Quantum bond vibrations in a C₃₀H₁₈ skeleton with seven six-membered rings

In a Su–Schrieffer–Heeger model without Coulomb terms, 30 π electrons in all, each of spin ½, move on 30 carbon atoms, bonded along 1–2–3–4–5–6–7–8–9–10–11–12–13–14–15–16–17–18–1, 4–17, 5–14, 7–12, 10–22–21–20–19–11, 20–26–27–28–29–30–25–26, 21–23–24–25. The one-electron matrix h has −t on each of the 36 bonds, and each t is the coordinate of its own untruncated oscillator, with the potential (t − 1)²/κ and the quantum ω. In units of an unstrained bond's hopping, κ = 0.5 and ω = 0.1. Enclose the ground energy E, counted from the free oscillators' zero-point energy.

Bounds are rounded outwards (lower ones down, upper ones up), and both terms of a bond's energy are rounded so as to lower it. The tables' gaps come from the printed numbers.

At t = 1, det(x + h) = x³⁰ − 36x²⁸ + 576x²⁶ − 5423x²⁴ + 33536x²² − 144007x²⁰ + 442600x¹⁸ − 988781x¹⁶ + 1613508x¹⁴ − 1915300x¹² + 1632063x¹⁰ − 974433x⁸ + 391813x⁶ − 99387x⁴ + 14110x² − 841. The occupied Hückel levels are −2.554, −2.426, −2.226, −1.927, −1.711, −1.546, −1.461, −1.362, −1.272, −1.130, −1.038, −0.786, −0.735, −0.530, −0.454, which before rounding give −42.315. A Lewis structure that doubles 1–18, 2–3, 4–17, 5–14, 6–7, 8–9, 10–22, 11–19, 12–13, 15–16, 20–21, 23–24, 25–30, 26–27, 28–29, at t = 1.5, gives E ≤ −15·2.5 = −37.5.

At any geometry the electrons' energy is at least −tr|X|, with X = h − μ, and tr|X| ≤ tr(A + XA⁻¹X)/2 for every matrix A > 0. That is quadratic in the t's, so H lies above a set of softened harmonic oscillators. For μ = 0 and a diagonal A, each atom adds −A/2. A bond gains −ct², with c the mean of 1/A on its two atoms, and its ground energy is −c/(1 − κc) + (ω/2)(√(1 − κc) − 1).
A = 2.1, as in McClelland's bound, gives E ≥ −30·1.05 − 36(0.625 + 0.0064) = −54.2304. Better, take A = 1.9 on the 18 atoms with two bonds and 2.3 on the twelve atoms with three bonds:
nine bonds of type 2–2: c = 10/19, 1 − κc = 14/19, energy −0.7143 − 0.0071
18 bonds of type 2–3: c = 210/437, 1 − κc = 332/437, energy −0.6326 − 0.0065
nine bonds of type 3–3: c = 10/23, 1 − κc = 18/23, energy −0.5556 − 0.0058
So E ≥ −(18·1.9 + 12·2.3)/2 − 9·0.7214 − 18·0.6391 − 9·0.5614 = −53.949.

From above, relaxing the bonds to t = 1 + κp, with p the bond order, moves the levels to −3.27, −3.11, −2.86, −2.51, −2.23, −2.02, −1.91, −1.77, −1.64, −1.45, −1.34, −1.06, −0.99, −0.74, −0.65, at an elastic cost of 6.413. From the unrounded levels, that determinant gives E ≤ −48.706, and mixing in states with one phonon and one electron–hole pair gives E ≤ −48.793 (80 ms). The unrounded levels' HOMO–LUMO gap goes from 0.908 to 1.307. The tables give upper minus lower bound relative to the upper bound's gain over Hückel, here 6.478. The choice A = |X|, with μ at the Fermi level, makes the inequality exact at one geometry. At the relaxed one its diagonal is 1.77, 1.76, 1.72, 2.01, 2.02, 1.65, 2.04, 1.71, 1.70, 2.05, 2.01, 2.02, 1.65, 2.04, 1.71, 1.71, 2.05, 1.71, 1.66, 2.01, 2.05, 1.63, 1.71, 1.71, 2.05, 2.01, 1.72, 1.76, 1.77, 1.71. The first two rows are worked above, and each later bound is a separate certificate with a full matrix A.
A | E ≥ | gap
a number | −54.2304 | 84%
by number of bonds | −53.949 | 80%
|X| with every t ≈ 1.29 | −49.133 | 5.2%
|X| at the relaxed geometry | −49.043 | 3.9%
optimized (20 ms) | −49.040 | 3.8%

At the relaxed geometry the comparison potential touches the true one and is convex, so for classical nuclei that geometry is the global minimum (to 10⁻⁶ in energy). The optimized A leaves frequencies of 0.74 to 0.88 times ω. Against the determinant it loses 0.334, 0.78% of that in the potential's minimum and 99.22% in zero-point energy, while the phonon admixture gains 0.087. Uncertified:
bonds | Hückel p | relaxed t | mean t in the lower bound
1–2, 28–29 | 0.63 | 1.31 | 1.31
1–18, 29–30 | 0.70 | 1.36 | 1.35
2–3, 27–28 | 0.70 | 1.35 | 1.35
3–4, 26–27 | 0.59 | 1.30 | 1.29
4–5 | 0.45 | 1.21 | 1.22
4–17, 25–26 | 0.54 | 1.28 | 1.28
5–6 | 0.62 | 1.32 | 1.31
5–14, 20–21 | 0.52 | 1.26 | 1.26
6–7, 21–22 | 0.61 | 1.31 | 1.31
7–8, 9–10 | 0.49 | 1.23 | 1.23
7–12, 10–11 | 0.51 | 1.26 | 1.26
8–9 | 0.78 | 1.41 | 1.40
10–22, 19–20 | 0.62 | 1.31 | 1.31
11–12 | 0.45 | 1.21 | 1.21
11–19, 12–13 | 0.63 | 1.32 | 1.32
13–14 | 0.60 | 1.31 | 1.30
14–15 | 0.50 | 1.24 | 1.24
15–16, 23–24 | 0.78 | 1.40 | 1.40
16–17, 21–23, 24–25 | 0.50 | 1.23 | 1.23
17–18, 25–30 | 0.58 | 1.29 | 1.29
20–26 | 0.45 | 1.22 | 1.22

one change | range of relaxed t | E ≥, relaxed A | E ≥, optimized A | E ≤ | gap
ω = 0.03 | as above | −48.807 | −48.807 | −48.733 | 1.2%
ω = 0.3 | as above | −49.715 | −49.692 | −48.940 | 11%
ω = 0.5 | as above | −50.388 | −50.327 | −49.063 | 19%
ω = 1 | as above | −52.069 | −51.849 | −49.305 | 36%
κ = 0.1 | 1.04 to 1.08 | −43.668 | −43.668 | −43.611 | 4.4%
κ = 0.2 | 1.09 to 1.16 | −45.016 | −45.015 | −44.907 | 4.2%
κ = 0.3 | 1.13 to 1.24 | −46.361 | −46.359 | −46.202 | 4.0%
κ = 1.2 | 1.46 to 2.02 | −58.395 | −58.387 | −57.884 | 3.2%
κ = 1.5 | 1.54 to 2.30 | −62.402 | −62.391 | −61.798 | 3.0%